Moment hierarchy for a compass-type model on the maple-leaf lattice, K = (−1, −1, −1)

Spins 1/2 with Pauli matrices σ = (X, Y, Z) sit on the infinite maple-leaf lattice (3⁴.6). Its 2D cell has six sites (A1 to A6), and A4(0,−1) is A4 shifted by (0,−1) cells. Each cell's 15 bonds form three symmetry classes:
class 1, K₁ = −1: x-bonds A1–A2, A1–A6, A2–A6; y-bonds A3–A4, A3–A5, A4–A5 (making triangles)
class 2, K₂ = −1: z-bonds A1–A4(0,−1), A2–A3, A5–A6(−1,0) (making dimers)
class 3, K₃ = −1: x-bonds A1–A3(0,−1), A2–A5, A4–A6(−1,0); y-bonds A1–A5(1,0), A2–A4(0,−1), A3–A6 (making hexagons)
H = Σ K σᵞᵢσᵞⱼ counts each bond once. Here γ is the bond's own axis. Bound the ground-state energy per site, e.

Bounds and proved ranges are rounded outwards (lower ends down, upper ends up), and a tiny safety margin can shift even round values. Gaps and percentages come from the printed numbers.

Let k₁, k₂, k₃ be the means of ⟨σᵞσᵞ⟩ over each class. Then e = −k₁ − 0.5 k₂ − k₃. A symmetry that permutes the bonds' axes permutes X, Y and Z with them, by a rotation that includes time reversal if the permutation is odd. Squares give a first bound. Products are symmetrized, so that anticommuting strings cancel, and a string outside H is bounded by ±1.
Call A1 site 0 and A2, A6, A4(0,−1), A3(0,−1), A5(1,0) sites 1 to 5, with T₁ = X₀X₁+X₀X₂, T₂ = Z₀Z₃ and T₃ = X₀X₄+Y₀Y₅. For V = −3.04 + T₁ + 0.84 T₂ + 0.84 T₃,
  0 ≤ V² = 9.2416 − 6.08 T₁ − 5.1072 T₂ − 5.1072 T₃ + T₁² + 1.68 T₁T₂ + 1.68 T₁T₃ + 0.7056 T₂² + 1.4112 T₂T₃ + 0.7056 T₃².
On average T₁ = 2k₁, T₂ = k₂, T₃ = 2k₃, T₁² = 2 + 2k₁, T₁T₂ = 0, T₁T₃ ≤ 2, T₂² = 1, T₂T₃ = 0 and T₃² = 2, so −10.16 k₁ − 5.1072 k₂ − 10.2144 k₃ ≥ −16.7184.
Multiplying by 0.0979 gives e ≥ −1.63674 + R, with the remainder R = −0.00534 k₁ − 0.000006 k₂ − 0.00002 k₃ (rounded away from zero). Since k₁ ≤ 1, k₂ ≤ 1 and k₃ ≤ 1, R ≥ −0.00537. So e ≥ −1.6422.

Any state bounds e from above. These repeat a unit along the given cell vectors, perhaps with commuting or disjoint gates on top, so that interval arithmetic can evaluate them on the infinite lattice.
optimized unit | repeated by | e ≤
six unentangled spins | (1,0) (0,1) | −1.2071
six spins with 15 commuting gates exp(−iθSᶻSᶻ), one a bond, in local axes | (1,0) (0,1) | −1.2772
one 16-site and one 8-site cluster | (2,0) (1,2) | −1.2715
two 12-site clusters joined by six 4-site gates | (2,0) (0,2) | −1.2984

The matrix ⟨P†Q⟩ over any list of operators is positive semidefinite in every state. A ground state averaged over symmetries keeps its energy, so entries can be equated under translations and 6 point operations, and many vanish or coincide by spin symmetries and time reversal. Optimizing over the remaining entries, or moments, is a semidefinite program, whose dual certificate is verified in interval arithmetic. The list is centred on A1, with 1 included, and reach is the sum of an operator's sites' distances from the centre, in bonds. For example, with A1, A2, A4(0,−1), A3(0,−1) as sites 0 to 3, the matrix's real part includes
P \ Q | X₀ | X₁ | X₃ | iY₀Z₂
X₀ | 1 | k₁ | k₃ | −k₂
X₁ | k₁ | 1 | ⟨X₁X₃⟩ | 0
X₃ | k₃ | ⟨X₁X₃⟩ | 1 | 0
iY₀Z₂ | −k₂ | 0 | 0 | 1

rung | operators added (how many) | moments | e ≥ | relative gap to −1.2984 | uncertified k₁, k₂, k₃ | seconds
1 | X, Y, Z to reach 1 (18); H's own bond strings to reach 1 (5) | 6 | −1.4310 | 10% | 0.64, 0.32, 0.63 | <0.1
2 | X, Y, Z to reach 6 (306); H's own bond strings to reach 6 (60) | 311 | −1.4310 | 10% | 0.64, 0.31, 0.63 | 0.1
3 | other Pauli strings on bonds to reach 4 (216) | 440 | −1.3881 | 6.9% | 0.75, 0.28, 0.49 | 0.1
4 | products of spins two steps apart to reach 3 (243) | 1040 | −1.3735 | 5.8% | 0.73, 0.30, 0.49 | 0.5
5 | three-spin products to reach 2 (270) | 1369 | −1.3397 | 3.2% | 0.74, 0.24, 0.48 | 1
6 | H's own bond strings to reach 8 (104); products of spins two steps apart to reach 4 (477); three-spin products to reach 5 (1431) | 6940 | −1.3323 | 2.6% | 0.75, 0.23, 0.47 | 73
Three-spin products live on connected triples.

Starting from rung 5's −1.3397, each group of operators is either dropped or extended by one shell, and the extensions' gains were used to choose rung 6:
operators | e ≥ if dropped | next reach (how many) | moments | e ≥ if extended
X, Y, Z | −1.3402 | 7 (405) | 1448 | −1.3397
H's own bond strings | −1.3432 | 7 (90) | 1604 | −1.3385
other Pauli strings on bonds | −1.3406 | 5 (384) | 1504 | −1.3394
products of spins two steps apart | −1.3431 | 4 (477) | 1748 | −1.3383
three-spin products | −1.3735 | 3 (675) | 1736 | −1.3347
Dropping three-spin products costs most, 0.0338 or 82% of that rung's gap. Of the extensions that were run, that of three-spin products gains most, 0.005 or 12% of that rung's gap. Adding other Pauli strings on bonds gained 0.0429 at first, but only 0.0009 of that is lost by dropping them now.

Rung 6 raises the −1.6422 worked out above to −1.3323, with a separate certificate that isn't printed. So −1.3323 ≤ e ≤ −1.2984, which is 0.0913 to 0.1252 below the unentangled state's −1.2071. Diagonalizing 12 sites with periods (1,2) (1,0) gives an uncertified −1.3227. Minimizing and maximizing a mean under rung 5 and e ≤ −1.2984 bounds it too.
symmetry-averaged mean | rung 6, uncertified | best trial state | proved range
k₁ | 0.748 | 0.775 | 0.574 to 0.876
k₂ | 0.230 | 0.202 | 0.043 to 0.436
k₃ | 0.469 | 0.423 | 0.322 to 0.590

At other values of K₃, rung 5 and a state with commuting gates, its repeating unit and angles chosen afresh for each row, give these bounds, beside the rung's uncertified means:
K₃ | e ≥ | e ≤ | relative gap | k₁ | k₂ | k₃
−1.75 | −1.7427 | −1.6197 | 7.6% | 0.64 | 0.20 | 0.58
−1.5 | −1.6013 | −1.4967 | 7.0% | 0.66 | 0.21 | 0.56
−1.25 | −1.4659 | −1.3815 | 6.1% | 0.70 | 0.22 | 0.53
−0.75 | −1.2276 | −1.1883 | 3.3% | 0.79 | 0.25 | 0.41
−0.5 | −1.1378 | −1.1199 | 1.6% | 0.86 | 0.26 | 0.30
0 | −1.0639 | −1.0624 | 0.14% | 0.93 | 0.26 | 0.00